H₂⁺ at a bond length of 4 in a spheroidal cavity: a lower bound from the local energy, built term by term

An electron moves around two fixed nuclei on the z axis: A, of charge 1, at z = −2, and B, of charge 1, at z = 2. Its distances are a from A and b from B. A hard wall confines it to a + b ≤ 20. E is the ground-state energy. In atomic units, without the constant Coulomb energy between A and B,
  H = −∇²/2 + V, with V = −1/a − 1/b.
A large variational calculation gives E ≈ −0.796084 (computed). The task is to prove a lower bound without a basis set.

The configurations are |a − b| ≤ 4 ≤ a + b ≤ 20. Let c = (a² + b² − 16)/(2ab), the cosine of the angle between the directions to A and B. The lowest state is unique and has no nodes, so it is a function of a and b that is symmetric in a and b. With Δ = ∇²,
  |∇a|² = 1, |∇b|² = 1, ∇a·∇b = c, Δa = 2/a, Δb = 2/b.

The local energy of φ = exp(−S) is
  W = Hφ/φ = V + ΔS/2 − |∇S|²/2.
For any state ψ of this form, integration by parts gives ⟨ψ|H − W|ψ⟩ = ∫|∇ψ − ψ∇φ/φ|²/2 ≥ 0, so E ≥ inf W (Barta's inequality). Here S must be finite inside the region. It may have cusps, but no kink across a surface, which would add a delta function to W. W is concave in the coefficients of S, so optimizing them is a convex problem with one constraint for each configuration, and only a few constraints are active. Adding a multiple of f to S changes W at the rate Δf/2 − ∇S·∇f. It can raise the best bound by at most its coefficient times the sum of these rates, weighted by the active constraints' Lagrange multipliers. Limits are for ε → 0⁺. Where W diverges, the constraint is that its leading coefficient is not negative, and the rates are those of that coefficient. The rates use the printed coefficients. Multipliers and optimized values are only computed. The multipliers add up to 1, apart from those where W diverges, and negligible ones are left out. “Proved” means that W ≥ the bound, with its denominators cleared, was verified rigorously for all configurations by Bernstein subdivision. Proved bounds are rounded down, and the gaps and their percentages come from the bounds and E as printed.

Start with S = α(a + b) + β ln(20 − a − b), for which
  W = (α − 1)/a + (α − 1)/b − β/(a(20 − a − b)) − β/(b(20 − a − b)) − β/(20 − a − b)² − βc/(20 − a − b)² − (α − β/(20 − a − b))² − c(α − β/(20 − a − b))².
With β = 0 and α = 1, E ≥ −2 is proved, which leaves a gap of 1.2 to the computed E.
At the optimum, the active constraints are:
  (1) a = 7, b = 3 (on the axis, on the side of B): W = −2α² + 2αβ/5 − β²/50 + 10α/21 − 71β/1050 − 10/21, multiplier 1
  (2) a = 4 + ε, b = ε (at B): εW → α − β/16 − 1, multiplier 3.5
  (3) a = 12 − ε, b = 8 − ε (at the wall, on the axis, on the side of B): ε²W → −β²/2 − β/2, multiplier 0.22
Constraint (1) lies on a = 4 + b, where
  W = (α − 1)/b + (α − 1)/(4 + b) − β/(2(4 + b)(8 − b)) − β/(2b(8 − b)) − β/(2(8 − b)²) − (2α − β/(8 − b))²/2.

Each new term comes from a scan of simple ones, with constants sized from the variational wave function. Every candidate in turn is added, with all the coefficients roughly optimized, and one is picked by how much of the gap it closes, with a penalty for a long Δf. The other candidates shown are sampled afterwards, favouring those that gain, but leaving out any that beat it or nearly tie. Pairs of the candidates shown are tried too, though some may be skipped. A pair is kept only if it looks clearly better than those tried that include the term picked and have no tiny coefficient. The search also tries dropping a term that it added earlier, or changing any constant in it. These tries are reported only when they are adopted.

Round 1. About 40 candidates are tried for a term γf, including these:
  f = a² + b², Δf = 12.
  f = ab/(20 + ab), Δf = −20(320 − 60a² − 16ab − 60b² + a³b + ab³)/(ab(20 + ab)³).
  f = a²/(30 + a²) + b²/(30 + b²), Δf = 6/(30 + a²) − 14a²/(30 + a²)² + 8a⁴/(30 + a²)³ + 6/(30 + b²) − 14b²/(30 + b²)² + 8b⁴/(30 + b²)³.
  f = a²/(10 + a²) + b²/(10 + b²), Δf = 6/(10 + a²) − 14a²/(10 + a²)² + 8a⁴/(10 + a²)³ + 6/(10 + b²) − 14b²/(10 + b²)² + 8b⁴/(10 + b²)³.
  f = 1/(a² + b²), Δf = −4(32 − a² − b²)/(a² + b²)³.
  f = ln(20 + a² + b²), Δf = 4(76 + a² + b²)/(20 + a² + b²)².
  f = ln(5 + a² + b²), Δf = 4(31 + a² + b²)/(5 + a² + b²)².
The rates are left out, because not all their weighted sums are reliable.
With all the coefficients optimized again:
  f | best γ | bound
  a² + b² | −0.12 | −1.02
  ab/(20 + ab) | 5.6 | −1.01
  a²/(30 + a²) + b²/(30 + b²) | −9.7 | −1.21
  a²/(10 + a²) + b²/(10 + b²) | −1.7 | −1.98
  1/(a² + b²) | 21 | −1.96
  ln(20 + a² + b²) | −4.4 | −0.93
  ln(5 + a² + b²) | −2.5 | −1.17
Keep ln(20 + a² + b²), so that S = α(a + b) + β ln(20 − a − b) + γ ln(20 + a² + b²).
With γ = −4.36, β = −0.01 and α = 1.06, E ≥ −0.934 is proved, which leaves a gap of 0.14.
At the optimum, the active constraints are:
  (1) a = 3.5, b = 0.7 (on the side of B): multiplier 0.45
  (2) a = 11.58, b = 7.58 (on the axis, on the side of B): multiplier 0.32
  (3) a = 4.4, b = 0.4 (on the axis, on the side of B): multiplier 0.23

Round 2. About 35 candidates are tried for a term δf, including these:
  f = ab/(20 + ab).
  f = 1/(a² + b²).
  f = ab/(2 + a + b), Δf = 2a/(b(2 + a + b)) + 2b/(a(2 + a + b)) + 2c/(2 + a + b) − 2a(2 + c)/(2 + a + b)² − 2b(2 + c)/(2 + a + b)² + 4ab(1 + c)/(2 + a + b)³.
  f = a²/(10 + a²) + b²/(10 + b²).
  f = a/(3 + a) + b/(3 + b), Δf = 2/(a(3 + a)) − 4/(3 + a)² + 2a/(3 + a)³ + 2/(b(3 + b)) − 4/(3 + b)² + 2b/(3 + b)³.
With all the coefficients optimized again:
  f | rates at (1), (2), (3) | weighted sum | best δ | bound
  ab/(20 + ab) | 0.066, −0.045, 0.25 | 0.073 | 1.0 | −0.892
  1/(a² + b²) | −0.031, 0.0015, 0.023 | −0.0082 | −1.1 | −0.927
  ab/(2 + a + b) | 0.22, −0.64, 0.82 | 0.083 | 0.79 | −0.887
  a²/(10 + a²) + b²/(10 + b²) | 0.24, −0.061, 0.098 | 0.11 | 1.1 | −0.844
  a/(3 + a) + b/(3 + b) | 0.12, −0.054, 0.24 | 0.092 | 0.54 | −0.908
Keep a²/(10 + a²) + b²/(10 + b²), so that S = α(a + b) + β ln(20 − a − b) + γ ln(20 + a² + b²) + δ(a²/(10 + a²) + b²/(10 + b²)).
With δ = 1.1, γ = −4.5, β = −0.01 and α = 1.013, E ≥ −0.846 is proved, which leaves a gap of 0.050.
At the optimum, the active constraints are:
  (1) a = 3.56, b = 1.44 (on the side of B): multiplier 0.78
  (2) a = 11.54, b = 7.54 (on the axis, on the side of B): multiplier 0.11
  (3) a = 4.23, b = 0.23 (on the axis, on the side of B): multiplier 0.11

Round 3. About 30 candidates are tried for a term ηf, including these:
  f = (a − b)⁶, Δf = 12(a − b)⁵/a − 12(a − b)⁵/b + 60(1 − c)(a − b)⁴.
  f = ln(20 + ab), Δf = −(320 − 60a² − 60b² − a³b − ab³)/(ab(20 + ab)²).
  f = ab/(5 + a + b), Δf = 2a/(b(5 + a + b)) + 2b/(a(5 + a + b)) + 2c/(5 + a + b) − 2a(2 + c)/(5 + a + b)² − 2b(2 + c)/(5 + a + b)² + 4ab(1 + c)/(5 + a + b)³.
  f = a/(3 + a) + b/(3 + b).
  f = ab/(20 + a + b), Δf = 2a/(b(20 + a + b)) + 2b/(a(20 + a + b)) + 2c/(20 + a + b) − 2a(2 + c)/(20 + a + b)² − 2b(2 + c)/(20 + a + b)² + 4ab(1 + c)/(20 + a + b)³.
  f = b/(3 + a) + a/(3 + b), Δf = 2/(b(3 + a)) − 2b/(a(3 + a)²) − 2c/(3 + a)² + 2b/(3 + a)³ + 2/(a(3 + b)) − 2a/(b(3 + b)²) − 2c/(3 + b)² + 2a/(3 + b)³.
  f = ln(5 + a² + b²).
With all the coefficients optimized again:
  f | rates at (1), (2), (3) | weighted sum | best η | bound
  (a − b)⁶ | 750, −280, −25000 | −2200 | −0.0000047 | −0.838
  ln(20 + ab) | −0.026, −0.21, 0.66 | 0.029 | 1.1 | −0.826
  ab/(5 + a + b) | −0.075, −0.57, 1.4 | 0.033 | 0.90 | −0.823
  a/(3 + a) + b/(3 + b) | −0.055, −0.051, 0.77 | 0.036 | 0.066 | −0.843
  ab/(20 + a + b) | −0.0223, −0.429, 0.569 | −0.0020 | no gain (meaning under about 1% of what is left to gain)
  b/(3 + a) + a/(3 + b) | 0.086, −0.032, −1.1 | −0.057 | −0.48 | −0.826
  ln(5 + a² + b²) | 0.064, −0.24, −0.26 | −0.0051 | no gain
Keep ab/(5 + a + b), so that S = α(a + b) + β ln(20 − a − b) + γ ln(20 + a² + b²) + δ(a²/(10 + a²) + b²/(10 + b²)) + ηab/(5 + a + b).
With η = 0.9, δ = 0.9, γ = −2.68, β = −0.02 and α = 0.601, E ≥ −0.825 is proved, which leaves a gap of 0.029.
At the optimum, the active constraints are:
  (1) a = 3.78, b = 1.08 (on the side of B): multiplier 0.76
  (2) a = 5.9, b = 1.9 (on the axis, on the side of B): multiplier 0.22
  (3) a = 3.9, b = 0.1 (between A and B, on the side of B): multiplier 0.02
  (4) a = 12 − ε, b = 8 − ε (at the wall, on the axis, on the side of B): ε²W → −β²/2 − β/2, multiplier 0.00052

Round 4. About 20 candidates are tried for a term ζf, including these:
  f = (a − b)²/(20 + (a − b)²), Δf = 40(320 − 108a² + 216ab − 108b² + a⁴ − 4a³b + 6a²b² − 4ab³ + b⁴)/(ab(20 + a² − 2ab + b²)³).
  f = ab/(2 + ab), Δf = −2(32 − 6a² − 16ab − 6b² + a³b + ab³)/(ab(2 + ab)³).
  f = 1/(a + b), Δf = −32/(ab(a + b)³).
  f = 1/(a² + b²).
Two more from the sample are left out, because their weighted sums of rates are unreliable.
With all the coefficients optimized again:
  f | rates at (1), (2), (3), (4) | weighted sum | best ζ | bound
  (a − b)²/(20 + (a − b)²) | 0.0077, −0.044, −1.1, 0 | −0.026 | −0.43 | −0.8147
  ab/(2 + ab) | −0.12, −0.11, 10, 0 | 0.085 | 0.016 | −0.8229
  1/(a + b) | 0.0097, 0.035, −0.64, 0 | 0.0023 | no gain
  1/(a² + b²) | 0.0037, 0.012, −0.038, 0 | 0.0047 | 0.78 | −0.8214
Keep (a − b)²/(20 + (a − b)²), so that S = α(a + b) + β ln(20 − a − b) + γ ln(20 + a² + b²) + δ(a²/(10 + a²) + b²/(10 + b²)) + ηab/(5 + a + b) + ζ(a − b)²/(20 + (a − b)²).
With ζ = −0.4, η = 0.9, δ = 0.7, γ = −2.16, β = 0 and α = 0.554, E ≥ −0.8154 is proved, which leaves a gap of 0.019.
At the optimum, the active constraints are:
  (1) a = 3.21, b = 1.24 (on the side of B): multiplier 0.58
  (2) a = 5.7, b = 1.7 (on the axis, on the side of B): multiplier 0.38
  (3) a = 4.1, b = 0.14 (on the side of B): multiplier 0.04
  (4) a = 12 − ε, b = 8 − ε (at the wall, on the axis, on the side of B): ε²W → −β²/2 − β/2, multiplier 0.006

Round 5. Try other constants in the term ln(20 + a² + b²), written as ln(k + a² + b²):
  k = 3: −0.8235
  k = 50: −0.8087
  k = 100: −0.8092
Keep k = 50, so that S = α(a + b) + β ln(20 − a − b) + γ ln(50 + a² + b²) + δ(a²/(10 + a²) + b²/(10 + b²)) + ηab/(5 + a + b) + ζ(a − b)²/(20 + (a − b)²).
With ζ = −0.64, η = 1.25, δ = 0.55, γ = −2.13, β = −0.3 and α = 0.356, E ≥ −0.8092 is proved, which leaves a gap of 0.013.
The search went further, but those steps are left out, as each gained little or was not proved.

In all, S = 0.356(a + b) − 0.3 ln(20 − a − b) − 2.13 ln(50 + a² + b²) + 0.55(a²/(10 + a²) + b²/(10 + b²)) + 1.25ab/(5 + a + b) − 0.64(a − b)²/(20 + (a − b)²)
gives E ≥ −0.8092. The gap is 1.1% of the first one. Optimized, all the terms give −0.8087, and leaving out one that was added earlier would give:
  without ln(50 + a² + b²): −0.851
  without a²/(10 + a²) + b²/(10 + b²): −0.840
  without ab/(5 + a + b): −0.866